Certifying the spin gap of a C₈H₄ hydrocarbon with two triangles and one hexagon in the Pariser–Parr–Pople model

The molecule is C₈H₄, with the SMILES C1=C2C=C3C=C3C=C12. Its eight carbons, numbered in that order, have one π orbital each, and the 10 bonds are 1–2–…–8, 1–8, 2–8 and 4–6. The Hamiltonian is H = −t Σ hᵢⱼ + U Σ nᵢ↑nᵢ↓ + Σ Vᵢⱼ(nᵢ − 1)(nⱼ − 1), where hᵢⱼ = Σσ (c†ᵢσ cⱼσ + h.c.) hops along a bond. Here t = 2.4 eV and U = 11.26 eV. The geometry is idealized as flat, with bonds of 1.4 Å and regular rings. The last sum has each pair of atoms once. At r Å apart, Vᵢⱼ is Ohno's form U/√(1 + (Ur/14.4)²) rounded to 0.01 eV, which at the shortest distances gives 7.59 eV at 1.40 Å, 5.25 eV at 2.425 Å and 4.68 eV at 2.80 Å.

For eight π electrons in this finite lattice model, E(S) is the lowest energy with total spin S. Which spin lies lowest, and by how much?

Bounds are rounded outwards (lower ones down, upper ones up). Gaps and percentages come from the rounded numbers.

The Hückel levels are −6.148, −4.800, −2.400, 0, 2.400 (twice), 3.748 and 4.800 eV, so eight free electrons close a shell below a gap of 2.400 eV. The odd ring on atoms 1, 2 and 8 puts the graph outside Lieb's theorem. The table has the first four of the five possible spins.

S | multiplets | free electrons | E(S) ≤ (numerical eigenvector)
0 | 1,764 | −26.70 | −19.127
1 | 2,352 | −24.30 | −17.684
2 | 720 | −19.50 | −13.505
3 | 63 | −10.95 | −7.371

The trial states suggest Δ = E(1) − E(0) ≈ 1.443 eV, but a positive lower bound on Δ needs a lower bound on E(1) above −19.127 eV. We minimize ⟨H⟩ over moments for which ⟨A†B⟩ is a positive semidefinite matrix, and verify the dual solution in interval arithmetic. The sector enters as ⟨A†Z⟩ = 0 for Z = Σnᵢ − 8 and the total Sᶻ − S and S⁺, which annihilate a multiplet's top state. Moments are averaged over the four permutations of the atoms that preserve H. Rung 0 draws A and B from 1, cᵢσ, nᵢ, nᵢ↑nᵢ↓, cᵢ↑cᵢ↓ and the spins Sᵢ, and each later rung adds a family, all together with adjoints, spin-rotated images and i ↔ j.

rung | added | moments | seconds | E(0) ≥ | E(1) ≥ | Δ ≥ | Δ ≤
0 | – | 71 and 124 | 0.2 | −25.729 | −24.212 | −5.085 | 8.045
1 | nᵢ↓cᵢ↑ on the 8 atoms | 96 and 174 | 0.2 | −22.412 | −20.696 | −1.569 | 4.728
2 | c†c and cc on all 28 pairs (the D, Q and G conditions) | 399 and 954 | 9.2 | −19.461 | −17.925 | 1.202 | 1.777
3 | Sᶻᵢcⱼ↑ + S⁻ᵢcⱼ↓ on the 10 bonds | 473 and 1105 | 9.8 | −19.435 | −17.923 | 1.204 | 1.751
4 | nᵢcⱼ↑ on the 10 bonds | 609 and 1383 | 14 | −19.394 | −17.909 | 1.218 | 1.710
5 | c†ⱼ↓cᵢ↑cᵢ↓ on the 10 bonds | 804 and 1773 | 18 | −19.369 | −17.895 | 1.232 | 1.685
6 | Sᶻᵢcₖ↑ + S⁻ᵢcₖ↓ on the 10 pairs i, k two bonds apart | 1049 and 2312 | 38 | −19.336 | −17.877 | 1.250 | 1.652

Rung 2 is the first to prove Δ > 0, and the last bracket is 28% as wide as the expected gap. For the other spins, rung 1 without the condition on S⁺ gives E(S) ≥ −16.284 eV for all S ≥ 2. So the ground state is a singlet, and these bounds put every other spin at least 1.250 eV higher. Here the sectors are small enough for verified Cholesky factorizations of H − E. With the numerical eigenvectors they give −19.1275 ≤ E(0) ≤ −19.1274 eV and −17.6843 ≤ E(1) ≤ −17.6842 eV, so 1.4431 ≤ Δ ≤ 1.4433 eV. The differences of each rung's two lower bounds, 1.716, 1.536, 1.512, 1.485, 1.474 and 1.459 eV from rung 1 on, are only estimates. At rung 5, a rotation-invariant mixture with only ⟨S²⟩ ≥ 2 has 804 moments and gives E(1) ≥ −18.196 eV, a loss of 0.301 eV. Keeping Sᶻ = 1 but dropping the condition on S⁺ gives −17.897 eV, a loss of 0.002 eV.

Some uncertified moments at rung 6, beside the symmetry-averaged trial states', are:

moment | S = 0, optimum | S = 0, trial | S = 1, optimum | S = 1, trial
⟨Sᶻ₁⟩ | 0.000 | 0.000 | 0.334 | 0.359
⟨Sᶻ₂⟩ | 0.000 | 0.000 | 0.027 | 0.016
⟨Sᶻ₃⟩ | 0.000 | 0.000 | 0.112 | 0.109
⟨h₁₂⟩ | 1.037 | 1.052 | 0.733 | 0.695
⟨h₂₃⟩ | 1.159 | 1.166 | 1.152 | 1.168
⟨h₂₈⟩ | 0.911 | 0.918 | 1.045 | 1.125
electrons per orbital at −2.400 | 1.948 | 1.957 | 1.921 | 1.931
electrons per orbital at 0.000 | 1.815 | 1.840 | 1.002 | 0.991
electrons per orbital at 2.400 | 0.102 | 0.090 | 0.520 | 0.518
electrons per orbital at 3.748 | 0.057 | 0.043 | 0.083 | 0.085

For the plain Hubbard model on the same graph, in units of t, the first rungs give these lower bounds on Δ.

model | E(0) ≤ | E(1) ≤ | difference | rung 1 | rung 2 | rung 3 | rung 4 | rung 5 | rung 6
Hubbard, U = 1t | −9.154 | −8.420 | 0.734 | 0.612 | 0.709 | 0.714 | 0.716 | 0.723 | 0.726
Hubbard, U = 2t | −7.453 | −6.946 | 0.507 | 0.088 | 0.406 | 0.426 | 0.431 | 0.456 | 0.470
Hubbard, U = 4t | −4.924 | −4.736 | 0.188 | −0.735 | −0.127 | −0.060 | −0.043 | −0.001 | 0.042